Boundary terms in a cluster bound for the Hubbard model on the plaquette ladder at n = 7/8

Spin-½ electrons move on an infinite one-dimensional lattice with sites A, B, C and D in each cell. Each cell's bonds, with the far end's cell offset in brackets, are of three types:
  α (in plaquettes): A–B, C–D, with t = 1
  β (in plaquettes): A–C, B–D, with t = 1
  γ (between plaquettes): B–A(1), D–C(1), with t = 0.3
Each site has three bonds.

  H = −Σ_bonds t T_ij + Σ_sites U d_i,

with T_ij = Σ_σ (c†_iσ c_jσ + h.c.), n_i = n_i↑ + n_i↓ and d_i = n_i↑ n_i↓. Here U = 8. There are n = 7/8 electrons per site, or 7/2 per cell, and e is the ground-state energy per site.

Take the cluster A0 B0 C0 D0 A1, with sites numbered 1 to 5 in that order. Sites are named by position, so B1 is site B of cell 1. Which equalities between the means of equivalent operators raise its lower bound on e most, starting from equal weights?

Bounds are rounded outwards (lower ones down, upper ones up). Gaps and percentages come from the printed numbers.

Averaging a ground state over the lattice's symmetries keeps its energy and gives equivalent terms equal means. All sites are equivalent. So if a cluster operator h has the same total coefficient, for each type of term, as one cell of H − μ Σ n_i, then 4e − 3.5μ = ⟨h⟩, which is at least the lowest level λ of h over all sectors of particle number and Sᶻ. Each bound has its own best μ, and a cluster's means refer to a mixture of the lowest states of h with the right density. The cluster has the bonds α 12 34, β 13 24, γ 25. Equal weights give
  h = −(T_12 + T_13 + T_24 + T_34) − 0.6 T_25 + 6.4(d_1 + d_2 + d_3 + d_4 + d_5) − μ[0.8(n_1 + n_2 + n_3 + n_4 + n_5)],
and e ≥ −0.5664 at μ ≈ 1.25. The largest sector has 100 states. Some of the means that should agree are (uncertified)
  d_1 0.024, d_2 0.045, d_3 0.039, d_4 0.024, d_5 0.010;
  T_12 0.684, T_34 0.751;
  T_13 0.751, T_24 0.684;
  n_1 0.791, n_2 0.913, n_3 0.896, n_4 0.791, n_5 0.985.

Upper bounds come from trial states. Uncorrelated sites, filled at random so as to minimize just the on-site terms, have energy 0. A Hartree–Fock state in a doubled cell (local spins up to 0.47, a net spin of 0.18 per site, densities that differ by up to 0.25 on equivalent sites) gives e ≤ −0.3793. Matrix-product states of bond dimension 16, 40 and 100 give e ≤ −0.4721, −0.4816 and −0.4835. A gap is the distance from a lower bound to −0.4835, relative to the energy 0.4835 gained over the uncorrelated sites.

If operators F and G are equivalent in the lattice, a multiple of F − G may be added to h, and the best one forces ⟨F⟩ = ⟨G⟩. We write S_i for the spin at i, X_ij = Σ_σ (c†_iσ c_jσ + h.c.) n_i,−σ and S_ij = ½ c†_i σ c_j + h.c. (σ being the Pauli matrices). For the five types of operator whose means disagree most, among simple ones on up to three orbitals, imposing just the most violated relation gives
  T_14 − T_23, with mean 0.795: e ≥ −0.5654;
  n_2 T_14 − n_1 T_23, with mean 0.723: e ≥ −0.5654;
  S_3·S_12 − S_1·S_34, with mean 0.253: e ≥ −0.5654;
  S_3·S_24 − S_4·S_13, with mean 0.253: e ≥ −0.5654;
  n_2 T_13 − n_1 T_24, with mean 0.250: e ≥ −0.5657.
Each step below makes such trials and keeps the best, reoptimizing all coefficients. An arrow is a translation, and ~ another symmetry.
step | F | G | their sites | ⟨F⟩, ⟨G⟩ before | both after | lower bound | its rise as a share of the starting gap
1 | T_14 | T_23 | A0 D0 ~ B0 C0 | 0.590, −0.205 | 0.179 | −0.5654 | 1.2%
2 | n_5 | n_2 | A1 ~ B0 | 0.944, 0.835 | 0.881 | −0.5600 | 6.5%
3 | X_25 | X_52 | B0 A1 ~ A1 B0 | 0.204, 0.129 | 0.164 | −0.5583 | 2.1%
4 | S_1·S_2 | S_3·S_4 | A0 B0 ~ C0 D0 | −0.257, −0.307 | −0.178 | −0.5573 | 1.2%
5 | S_2·S_4 | S_1·S_3 | B0 D0 ~ A0 C0 | −0.356, −0.422 | −0.280 | −0.5560 | 1.6%
6 | X_54 | X_45 | A1 D0 ~ D0 A1 | 0.030, −0.006 | −0.020 | −0.5555 | 0.6%
7 | n_5 | n_1 | A1 → A0 | 0.894, 0.857 | 0.880 | −0.5550 | 0.6%
8 | d_2 | d_5 | B0 ~ A1 | 0.039, 0.007 | 0.021 | −0.5312 | 29%
9 | T_13 | T_24 | A0 C0 ~ B0 D0 | 0.663, 0.503 | 0.677 | −0.5291 | 2.5%

Steps 1, 3, 4, 5 and 6 bring in operators that h did not contain. Rounded to three decimals, the final certificate, at μ = 1.271, adds to h
  −0.001(T_14 − T_23) + 0.695(n_5 − n_2) − 0.433(X_25 − X_52) + 0.232(S_1·S_2 − S_3·S_4) + 0.153(S_2·S_4 − S_1·S_3) + 0.033(X_54 − X_45) − 0.129(n_5 − n_1) + 5.614(d_2 − d_5) + 0.107(T_13 − T_24).
With 0, 1, 2, … electrons the lowest levels are about 0.00, −3.29, −5.72, −6.40, −6.565, −6.565, −6.17, −1.41, 3.85, 11.05, 21.83. The proved minimum gives e ≥ [−6.5648 + 1.271 × 3.5]/4 ≥ −0.5291.

Optimizing the weights of H's terms imposes 10 relations and gives −0.5347. Whole families, with P_ij = c†_i↑ c†_i↓ c_j↓ c_j↑ + h.c., Y_ij = Σ_σ (c†_iσ c_jσ + h.c.)(n_i,−σ − n_j,−σ)² and R_kij = c†_k↑ c†_k↓ (c_i↓ c_j↑ + c_j↓ c_i↑) + h.c., add to that:
family | more relations | lower bound | share of that gap closed
+ X_ij | 11 | −0.5188 | 31%
+ n_i d_j | 11 | −0.5275 | 14%
+ n_k S_i·S_j | 9 | −0.5323 | 4.7%
+ S_k·S_ij | 9 | −0.5324 | 4.5%
+ S_i·S_j | 3 | −0.5327 | 3.9%
+ R_kij | 9 | −0.5332 | 2.9%
+ d_k S_i·S_j | 9 | −0.5337 | 2.0%
+ d_k T_ij | 9 | −0.5340 | 1.4%
+ n_k T_ij | 9 | −0.5342 | 1.0%
+ n_i n_j | 3 | −0.5343 | 0.8%
+ Y_ij | 3 | −0.5344 | 0.6%
+ d_i d_j | 3 | −0.5344 | 0.6%
+ P_ij | 3 | −0.5345 | 0.4%
+ n_k n_i n_j | 3 | −0.5346 | 0.2%
+ T_ij | 1 | −0.5346 | 0.2%
+ the families on up to two orbitals together | 38 | −0.5136 | 41%
+ the families on up to three orbitals together | 95 | −0.5115 | 45%
The first eight families' largest mismatches at the optimized weights are X_52 0.272 against X_25 0.162; n_5 d_2 0.019 against n_2 d_5 0.008; n_3 S_2·S_4 −0.240 against n_2 S_1·S_3 −0.268; S_3·S_14 −0.039 against S_2·S_14 −0.093; S_1·S_2 −0.269 against S_3·S_4 −0.307; R_314 0.096 against R_214 0.078; d_1 S_2·S_4 −0.005 against d_4 S_1·S_3 −0.007; d_2 T_14 −0.015 against d_1 T_23 −0.020.
The last row took 8 s from a warm start, and the nine chosen relations reach 68% of its gain over their starting point.

The gap 0.0280 of the best bound splits among the terms of H by the difference of their uncertified means:
term | coefficient per site | mean in the bound | in the best trial state | part of the gap
d_i | 8 | 0.0271 | 0.0259 | −0.010
T_ij on α bonds | −0.5 | 0.6557 | 0.7045 | −0.024
T_ij on β bonds | −0.5 | 0.6564 | 0.6004 | 0.028
T_ij on γ bonds | −0.15 | 0.4830 | 0.2578 | 0.034

Result: −0.5115 ≤ e ≤ −0.4835, a gap of 5.8%. The lower bound comes from adding the families on up to three orbitals together, by a separate certificate that is not shown. The best mean-field energy found, −0.3793, is too high by 0.1042 to 0.1322.